Bounds from closed walks for the Hubbard model on a chain with four-rings and five sites per cell at n = 1

Spin-½ electrons move on an infinite one-dimensional lattice with sites A, B, C, D and E in each cell. Each cell's bonds, with the far end's cell offset in brackets, are of three types:
  α: A–C, B–C, with t = 1
  β: A–E, B–E, with t = 1
  γ: C–D, C–D(1), with t = 0.5
Coordination numbers are 2 for A, B, D and E, and 4 for C.

  H = −Σ_bonds t T_ij + Σ_sites U d_i,

with T_ij = Σ_σ (c†_iσ c_jσ + h.c.), n_i = n_i↑ + n_i↓ and d_i = n_i↑ n_i↓. Here U = 3. There is n = 1 electron per site, and e is the ground-state energy per site. What do closed walks prove about e and ⟨d⟩?

Bounds are rounded outwards (lower ones down, upper ones up). Gaps come from the printed bounds, as does the percentage after “at least”, which is rounded down.

The Langer–Mattis bound. The lattice is bipartite, with A, B and D on one side and C and E on the other, so averaging over particle–hole conjugation makes every ⟨n_iσ⟩ = ½. Then b_iσ = (2n_i,−σ − 1)c_iσ has {b, b†} = 1 and ⟨{c, b†}⟩ = 0, so c and b obey Pauli's principle as two orbitals would. Since d = (c†b + b†c)/4 + n_σ/2, H is quadratic in them apart from U/4 per site, and a level ε of the hopping matrix gives the block [[ε, 0.375], [0.375, 0]] for each spin. Filling the negative levels gives
  e ≥ 0.75 − avg √(ε² + 0.5625),
where avg is the mean over that matrix's spectrum. The Fermi sea in a staggered magnetic field ±Δ has ⟨d_i⟩ = ¼ − m_i², m_i being its staggered shift of ⟨n_i↑⟩. With |U|m² ≥ 2Δm − Δ²/|U|,
  e ≤ 0.75 + Δ²/3 − avg √(ε² + Δ²).

At wave number k the levels solve ε⁵ − (4.5 + 0.5 cos k)ε³ + (1 + cos k)ε = 0. Let w count the walks of j steps to each site, weighted by the product of their t. Then Σw², averaged over the start, is M_2j = avg ε^2j.
  From A (and likewise B), by j:
    1: 1 on C, E. Σw² = 2.
    2: 2 on A, B; 0.5 on D, D(1). Σw² = 8.5.
    3: 4.5 on C; 4 on E; 0.25 on C(−1), C(1). Σw² = 36.375.
    4: 8.5 on A, B; 2.375 on D, D(1); 0.25 on A(−1), B(−1), A(1), B(1); 0.125 on D(−1), D(2). Σw² = 156.0625.
    5: 19.375 on C; 17 on E; 1.75 on C(−1), C(1); 0.5 on E(−1), E(1); 0.0625 on C(−2), C(2). Σw² = 85891/128.
  From C, by j:
    1: 1 on A, B; 0.5 on D, D(1). Σw² = 2.5.
    2: 2.5 on C; 2 on E; 0.25 on C(−1), C(1). Σw² = 10.375.
    3: 4.5 on A, B; 1.375 on D, D(1); 0.25 on A(−1), B(−1), A(1), B(1); 0.125 on D(−1), D(2). Σw² = 44.5625.
    4: 10.375 on C; 9 on E; 1.25 on C(−1), C(1); 0.5 on E(−1), E(1); 0.0625 on C(−2), C(2). Σw² = 24611/128.
    5: 19.375 on A, B; 5.8125 on D, D(1); 1.75 on A(−1), B(−1), A(1), B(1); 0.65625 on D(−1), D(2); 0.0625 on A(−2), B(−2), A(2), B(2); 0.03125 on D(−2), D(3). Σw² ≈ 831.48.
  From D, by j:
    1: 0.5 on C(−1), C. Σw² = 0.5.
    2: 0.5 on A(−1), B(−1), A, B, D; 0.25 on D(−1), D(1). Σw² = 1.375.
    3: 1.375 on C(−1), C; 1 on E(−1), E; 0.125 on C(−2), C(1). Σw² = 5.8125.
    4: 2.375 on A(−1), B(−1), A, B; 1.375 on D; 0.75 on D(−1), D(1); 0.125 on A(−2), B(−2), A(1), B(1); 0.0625 on D(−2), D(2). Σw² = 3283/128.
    5: 5.8125 on C(−1), C; 4.75 on E(−1), E; 0.65625 on C(−2), C(1); 0.25 on E(−2), E(1); 0.03125 on C(−3), C(2). Σw² = 29103/256.
  From E, by j:
    1: 1 on A, B. Σw² = 2.
    2: 2 on C, E. Σw² = 8.
    3: 4 on A, B; 1 on D, D(1). Σw² = 34.
    4: 9 on C; 8 on E; 0.5 on C(−1), C(1). Σw² = 145.5.
    5: 17 on A, B; 4.75 on D, D(1); 0.5 on A(−1), B(−1), A(1), B(1); 0.25 on D(−1), D(2). Σw² = 624.25.
    6: 38.75 on C; 34 on E; 3.5 on C(−1), C(1); 1 on E(−1), E(1); 0.125 on C(−2), C(2). Σw² ≈ 2684.1.
Carried on to j = 6, this gives M_2 = (2 × 2 + 2.5 + 0.5 + 2)/5 = 1.8, M_4 = (2 × 8.5 + 10.375 + 1.375 + 8)/5 = 7.35, M_6 = (2 × 36.375 + 44.5625 + 5.8125 + 34)/5 = 31.425, M_8 ≈ 135.11, M_10 ≈ 582.29 and M_12 ≈ 2514.9. Numbers marked ≈ are rounded from exact fractions, which the later steps use.

In x = ε², the square root has negative even derivatives and positive odd ones. So Gauss's quadrature overestimates its mean, and Radau's, with an extra node at x = 0, underestimates it.
  One Gauss node, at M_2: e ≥ 0.75 − √(1.8 + 0.5625) ≥ −0.7871.
  One Radau node, at M_4/M_2 = 49/12 with weight M_2²/M_4 = 108/245, and Δ = 1.2: 0.75 + 0.48 − (137/245) × 1.2 − (108/245)√(49/12 + 1.44) gives e ≤ −0.4770.
More nodes are zeros of the orthogonal polynomials P_(j+1) = εP_j − a_j P_(j−1), with a_j = 1.8, 137/60, 565/1644, 23563/61924, ≈1.8940, ≈2.1253. An equation with ≈ has rounded coefficients, and the nodes solve the exact one. Each sum is of weight × square root, and its bound is certified from unrounded values.
  Gauss, to M_6: 548x² − 2426x + 339 = 0 at 0.14445 and 4.28256; 0.59993 × 0.84080 + 0.40007 × 2.20115 ≈ 1.38504, so e ≥ −0.6351.
  Radau, to M_8, Δ = 1.15: 5424x² − 26076x + 11783 = 0 at 0.50490 and 4.30263; 0.39995 × 1.15000 + 0.20586 × 1.35181 + 0.39419 × 2.37174 ≈ 1.67314, so e ≤ −0.4823.
  Gauss, to M_10: x³ − 6.7015x² + 10.557x − 1.1717 ≈ 0 at 0.11995, 2.26044 and 4.32113; 0.58613 × 0.82611 + 0.02848 × 1.68016 + 0.38539 × 2.20989 ≈ 1.38373, so e ≥ −0.6338.
  Radau, to M_12, Δ = 1.15: x³ − 8.8269x² + 20.775x − 5.7887 ≈ 0 at 0.32077, 4.04774 and 4.45835; 0.31900 × 1.15000 + 0.28070 × 1.28190 + 0.18199 × 2.31738 + 0.21831 × 2.40434 ≈ 1.67331, so e ≤ −0.4824.
Walks of 16, 24 or 32 steps give −0.6331 ≤ e ≤ −0.4824, in <0.1 s. By Radau's rule the lower formula is at most −0.6330.

Anderson's bound instead spreads one cell of H − μN over equivalent terms of an operator h on the sites A0 B0 C0 D0 E0 D1, numbered from 1, and takes its lowest level over all particle numbers. Sites are named by position, so B1 is site B of cell 1. The best weights, at μ = 1.5, round to
  h = −2(T_13 + T_23)/2 − 2(T_15 + T_25)/2 − (T_34 + T_36)/2 + 6(d_1 + d_2)/2 + 3 d_3 + 3(d_4 + d_6)/2 + 3 d_5 − 3(n_1 + n_2)/2 − 1.5 n_3 − 1.5(n_4 + n_6)/2 − 1.5 n_5.
With 0, 1, 2, … electrons the lowest levels are about 0.00, −3.55, −6.62, −7.94, −8.94, −9.78, −10.295, −9.78, −8.94, −7.94, −6.62, −3.55, 0.00. The proved minimum gives e ≥ [−10.2953 + 1.5 × 5]/5 ≥ −0.5591.
Below, U varies, and the best bounds' gap is relative to |upper bound|.
U | Langer–Mattis | cluster | upper bound | gap
0.75 | −0.8732 | −0.8714 | −0.8277 | 5.3%
1.5 | −0.7766 | −0.7456 | −0.6837 | 9.1%
3 | −0.6331 | −0.5591 | −0.4824 | 16%
6 | −0.4508 | −0.3598 | −0.2817 | 28%
12 | −0.2723 | −0.2030 | −0.1474 | 38%
The cluster is better in every row. At large U the two formulas tend to −3.6/|U| and −1.8/|U|.

At U = 3, a matrix-product state of bond dimension 100 improves the upper bound to −0.5356, so at least 35% of the gap between the two 32-step bounds lies on the upper side. Thus −0.5591 ≤ e ≤ −0.5356. The lower bound comes from the cluster, as worked above. Since e is concave in U with slope ⟨d⟩, the chord to U = 6 gives ⟨d⟩ ≥ (−0.3598 + 0.5356)/3 ≥ 0.058, and that to U = 1.5 gives ⟨d⟩ ≤ (−0.5356 + 0.7456)/1.5 ≤ 0.140. Uncertified, the lower formula's slope is 0.080, and the best trial state has 0.092.